Moment bounds for ions of spin 1/2 and 1 joined by a ligand at 80°

The cluster has five orbitals and seven electrons, with model parameters in eV:
- ion A: orbital d₁ at ε = −1; U = 3
- ligand L: orbitals x and y at ε = −8; U = 4, J = 0.8
- ion B: orbitals d₁ and d₂ at ε = −3; U = 3, J = 0.5
Each atom has Σ εᵢnᵢ + U Σ nᵢ↑nᵢ↓, plus Kanamori's (U − 5J/2)nᵢnⱼ − 2J Sᵢ·Sⱼ + J(c†ᵢ↑c†ᵢ↓cⱼ↓cⱼ↑ + h.c.) for each pair of its orbitals. The hopping −t Σσ (c†ᵢσ cⱼσ + h.c.) has t = 0.77 for A(d₁)–L(x); t = −0.77 for B(d₁)–L(x); t = 0.92 for A(d₁)–L(y) and B(d₁)–L(y); t = 0.1 for A(d₁)–B(d₁).

E(S) is this finite model's lowest energy with total spin S, measured from −21.5 eV, the rounded minimum without hopping. Do high-degree operators on single atoms or bilinears between atoms give the better lower bound?

Bounds are rounded outwards (lower ones down, upper ones up). Gaps and percentages come from the printed numbers, and those marked ≤ are rounded up.

Writing n(s) for n electrons with spin s, the interacting atoms have these lowest energies at and near their fillings:
- A: 0(0) at 0; 1(1/2) at −1; 2(0) at 1
- L: 2(0) at −12.8; 2(1) at −14.4; 3(1/2) at −16; 4(0) at −16
- B: 1(1/2) at −3; 2(0) at −3.5; 2(1) at −4.5; 3(1/2) at −2.5

Without hopping, a lowest state has 1(1/2) on A, 4(0) on L and 2(1) on B, at −1 − 16 − 4.5. With it, numerical eigenvectors give E(1/2) ≤ −1.06609 and E(3/2) ≤ −1.08589. For certified lower bounds we minimize ⟨H⟩ over symmetric moments that make ⟨X†Y⟩ positive semidefinite for X and Y in one list for the whole cluster, in a state annihilated by Σnᵢ − 7, by the total Sᶻ − S and S⁺, and by operators that lead to an impossible sector. The list always has 1, c, c† and the bilinears within each atom.

One route adds the bilinears between atoms, which gives the D, Q and G conditions. The other makes each interacting atom's density matrix positive, and adds the spin-½ parts of its cubic operators c†cc and quintic ones c†c†ccc, with adjoints, in which just one orbital, a hopping one, appears an odd number of times. For example, with L's orbitals numbered in order, the commutator of c₁↑ with that atom's energy is −8c₁↑ + 4n₁↓c₁↑ + 1.6n₂↑c₁↑ + 2.4n₂↓c₁↑ − 0.8S⁻₂c₁↓ + 0.8c†₁↓c₂↓c₂↑. Spin dressing adds Sᶻc↑ + S⁻c↓, with an ion's spin and another atom's hopping electron.

constraints | moments for each S | seconds | E(1/2) ≥ | E(3/2) ≥ | gap/|E(1/2)|
atomic density matrices | 127, 127 | 0.1 | −1.462 | −1.1238 | 37%
those + cubic | 277, 277 | 0.4 | −1.240 | −1.08590 | 16%
those + cubic + quintic | 549, 549 | 1 | −1.221 | −1.08590 | 15%
DQG | 273, 273 | 0.3 | −1.06617 | −1.08590 | ≤0.01%
DQG + atomic density matrices | 285, 285 | 0.6 | −1.06617 | −1.08590 | ≤0.01%
both routes | 645, 645 | 2.0 | −1.06615 | −1.08590 | ≤0.01%
both + spin dressing | 847, 847 | 4.0 | −1.06615 | −1.08590 | ≤0.01%

For the doublet, which hopping takes down to −1.07 eV, DQG ends within 0.08 meV, while the atomic route leaves 154.91 meV. The trial states put the doublet 19.8 meV above the quartet, and the table proves at least 19.74 meV. These are some uncertified optimal moments for S = 1/2, each rounded on its own, where a hop is Σσ (c†c + h.c.).

mean of | first row | with cubic | DQG | last row | trial state, symmetrized
electrons in A(d₁) | 1.000 | 1.086 | 1.153 | 1.153 | 1.153
electrons in L(x) | 1.828 | 1.820 | 1.869 | 1.869 | 1.869
electrons in L(y) | 1.421 | 1.745 | 1.825 | 1.825 | 1.825
electrons in B(d₁) | 1.000 | 1.111 | 1.153 | 1.153 | 1.153
electrons in B(d₂) | 1.751 | 1.239 | 1.000 | 1.000 | 1.000
spin squared on A | 0.750 | 0.686 | 0.635 | 0.635 | 0.635
spin squared on B | 1.061 | 1.559 | 1.808 | 1.808 | 1.808
hop A(d₁)–L(x) | 0.446 | 0.591 | 0.469 | 0.469 | 0.469
hop A(d₁)–L(y) | 1.283 | 0.695 | 0.539 | 0.539 | 0.538
hop A(d₁)–B(d₁) | −0.842 | 0.024 | 0.008 | 0.008 | 0.008
hop L(x)–B(d₁) | −0.446 | −0.554 | −0.469 | −0.469 | −0.469
spin product of A and B | −0.378 | −0.610 | −0.780 | −0.781 | −0.781

Scaling every hopping changes the comparison as follows, leaving out S = 3/2 (within 1 meV throughout).

S | factor | E(S) ≤ | with cubic | gap | DQG | gap
1/2 | 0.25 | −0.087506 | −0.0895 | 2.3% | −0.087508 | ≤0.01%
1/2 | 0.5 | −0.32399 | −0.3479 | 7.4% | −0.32400 | ≤0.01%
1/2 | 2 | −3.49866 | −3.742 | 7.0% | −3.49938 | 0.021%
1/2 | 4 | −9.99804 | −10.131 | 1.3% | −9.99824 | ≤0.01%